The saturation field of the extended Hubbard model on a two-dimensional net with four-rings, 8-rings and four sites per cell

Spin-½ electrons move on an infinite two-dimensional lattice with sites A, B, C and D in each cell. Each cell's bonds, with the far end's cell offset in brackets, are of three types:
  α: A–D, B–D
  β: B–C, C–A(1,1)
  γ: A–D(0,1), D–B(0,1)
Coordination numbers are 3 for A and B, 2 for C, and 4 for D.

  H = Σ_bonds [−t T_ij + V q_i q_j] + Σ_sites (U/2) q_i²,

with T_ij = Σ_σ (c†_iσ c_jσ + h.c.) and q_i = n_i − 1. Here t = 1, V = 1 and U = 12. There is n = 1 electron per site. A field adds −ω times the total Sᶻ. What is the least ω = ω_c at which the state with all spins up is a ground state?

Bounds are rounded outwards (lower ones down, upper ones up), and Lanczos's values of Δ up. Percentages come from the printed bounds.

A lower bound on ω_c. The polarized state cannot hop, and is an eigenstate of H with energy 0 per site. If one flipped spin changes H by Δ, a dilute gas of them wins for ω < −Δ. Apply −2 S⁻_A − 2 S⁻_B + S⁻_C + 3 S⁻_D, summed over the cells R with phase exp(ik·R) at k = (0, 0). Lanczos's recursion from this state has the diagonal elements 0, 11, 40284/3359, ≈11.744, ≈9.6764 and squared couplings 118/9, 6718/531, ≈8.8428, ≈12.326. Numbers marked ≈ are rounded from exact fractions, which the later steps use. Two vectors give Δ = 5.5 − √(30.25 + 118/9) ≤ −1.0849, and further ones −1.1697, −1.1747 and −1.1752.
A larger basis has every configuration, up to translation, that H reaches in a few steps from a flip within one site. With 122 of them, the lowest Δ is about −1.177 at k = (0, 0), −1.000 at (0, π/2), −0.718 at (0, π), −0.909 at (2π/3, −2π/3), −1.147 at (π, 0), −1.035 at (π, π/2) and −0.708 at (π, π). At k = (0, 0) the proved bounds are:
steps | configurations | ω_c is at least
1 | 16 | 1.0858
2 | 38 | 1.1716
3 | 74 | 1.1762
4 | 122 | 1.1765
Going on to 794 configurations adds nothing at this precision.
The flip can also fall apart. A hole at k = (0, 0) changes H by at most 2.8378, and a distant down electron at k = (0, 0) by at most 2.8378, which together prove nothing.

An upper bound. Spread the terms of one cell of H − ωSᶻ over equivalent places in a cluster operator h, or in several (I, II, …). The whole is then a positive sum of symmetric copies of these, so if all spins up is lowest in each, it is an exact ground state. The table has the least ω for which this was proved, with each type of term's total shared equally and with the shares optimized. In equal sharing, each of several clusters counts once for every symmetric copy that it has per cell. The equivalent sites are A ~ B. Sites are named by position, so B10 is site B of cell (1,0).
row | sites | bonds | equal weights | optimized | excess over 1.1765 | seconds
(a) | A00 D00; A00 D01; B00 C00 | 1α; 1γ; 1β | 3.861 | 3.133 | 166% | 0.1
(b) | A00 D00 B01; B00 C00 D00 | 1α 1γ; 1α 1β | 4.197 | 2.307 | 96% | 0.2
(c) | B00 C00 D00; C00 A11 D12 | 1α 1β; 1β 1γ | 2.799 | 2.799 | 138% | 0.1
(d) | A00 D00 B01 C01 | 1α 1β 1γ | 2.371 | 2.275 | 93% | 0.1
(e) | C00 A11 D11 D12 | 1α 1β 1γ | 1.884 | 1.884 | 60% | <0.1
(f) | A00 D00 B01 C01 D01 | 2α 1β 2γ | 1.916 | 1.623 | 38% | 0.3
(g) | B00 C00 A11 D11 D12 | 1α 2β 1γ | 3.769 | 1.817 | 54% | 0.3
(h) | C00 A11 D11 B12 C12 D12 | 2α 2β 2γ | 1.618 | 1.618 | 38% | 0.4
(i) | A00 D00 A01 B01 C01 D01 B02 | 3α 1β 3γ | 3.122 | 1.344 | 14% | 5
(j) | B00 C00 A11 D11 B12 C12 D12 | 2α 3β 2γ | 2.334 | 1.558 | 32% | 4

Row (a), with sites numbered from 1 as listed, has bonds α 12 in I, γ 12 in II and β 12 in III. At ω = 3.14, take
  h on I = −2 T_12 + 7.169 q_1² + 1.944 q_2² + 2 q_1 q_2 − 2.093 Sᶻ_1 − 1.57 Sᶻ_2.
  h on II = −2 T_12 + 5.056 q_1² + 4.056 q_2² + 2 q_1 q_2 − 2.094 Sᶻ_1 − 1.57 Sᶻ_2.
  h on III = −2 T_12 − 0.225 q_1² + 6 q_2² + 2 q_1 q_2 − 2.093 Sᶻ_1 − 3.14 Sᶻ_2.
All spins up has −1.8315, −1.832 and −2.6165. With Sᶻ lower by ½, 1, 3/2, … the lowest levels exceed that by about 2.08, 0.004, 4.12, 3.66 on I; 3.37, 0.005, 5.27, 3.66 on II; 0.27, 0.006, 3.33, 5.23 on III. So ω_c ≤ 3.14. The table's 3.133 has a separate certificate, not shown, with less rounded coefficients.

Row (b) has bonds α 12, γ 23 in I and α 13, β 12 in II. At ω = 2.31, take
  h on I = −0.416 T_12 − 2 T_23 − 0.156 q_1² + 5.242 q_3² + 6.106 q_2² + 3.624 q_1 q_2 + 2 q_2 q_3 − 0.37 Sᶻ_1 − 1.915 Sᶻ_3 − 1.429 Sᶻ_2.
  h on II = −1.584 T_13 − 2 T_12 + 6.914 q_1² + 6 q_2² − 0.106 q_3² − 1.624 q_1 q_3 + 2 q_1 q_2 − 2.335 Sᶻ_1 − 2.31 Sᶻ_2 − 0.881 Sᶻ_3.
All spins up has −1.857 and −2.763. The levels exceed that by about 0.001, 0.001, 0.003, 0.49, 3.34, 3.71 on I; 0.0009, 0.002, 0.97, 1.50, 4.56, 5.53 on II. So ω_c ≤ 2.31. The table's 2.307 has a separate certificate.

Row (e) has bonds α 23, β 12, γ 24. At ω = 1.89, take
  h = −2 T_23 − 2 T_12 − 2 T_24 + 12 q_2² + 6 q_1² + 3 q_3² + 3 q_4² + 2 q_2 q_3 + 2 q_1 q_2 + 2 q_2 q_4 − 3.78 Sᶻ_2 − 1.89 Sᶻ_1 − 0.945 Sᶻ_3 − 0.945 Sᶻ_4.
All spins up has −3.78. The levels exceed that by about 2.69, 0.005, 2.73, 0.57, 4.28, 2.03, 9.03, 7.56. So ω_c ≤ 1.89. The table's 1.884 has a separate certificate.

Row (f) has bonds α 12 35, β 34, γ 15 23. At ω = 1.63, take
  h = −0.72 T_12 − 1.28 T_35 − 2 T_34 − 0.72 T_15 − 1.28 T_23 − 0.135 q_1² + 12.135 q_3² + 6 q_4² + 3.001 q_2² + 2.999 q_5² − 2.854 q_1 q_2 + 4.854 q_3 q_5 + 2 q_3 q_4 − 2.854 q_1 q_5 + 4.854 q_2 q_3 − 0.936 Sᶻ_1 − 2.324 Sᶻ_3 − 1.63 Sᶻ_4 − 0.815 Sᶻ_2 − 0.815 Sᶻ_5.
All spins up has −3.26. The levels exceed that by about 0.003, 0.005, 0.26, 0.02, 0.90, 1.35, 2.02, 2.92, 5.60, 6.52. So ω_c ≤ 1.63. The table's 1.623 has a separate certificate.

Row (i) is best, and equal weights reach only 1.618. Result: 1.1765 ≤ ω_c ≤ 1.344. So no larger complex can lie more than 0.1675 per flip below the best of the trial states. The upper bound comes from row (i), by a separate certificate that is not shown.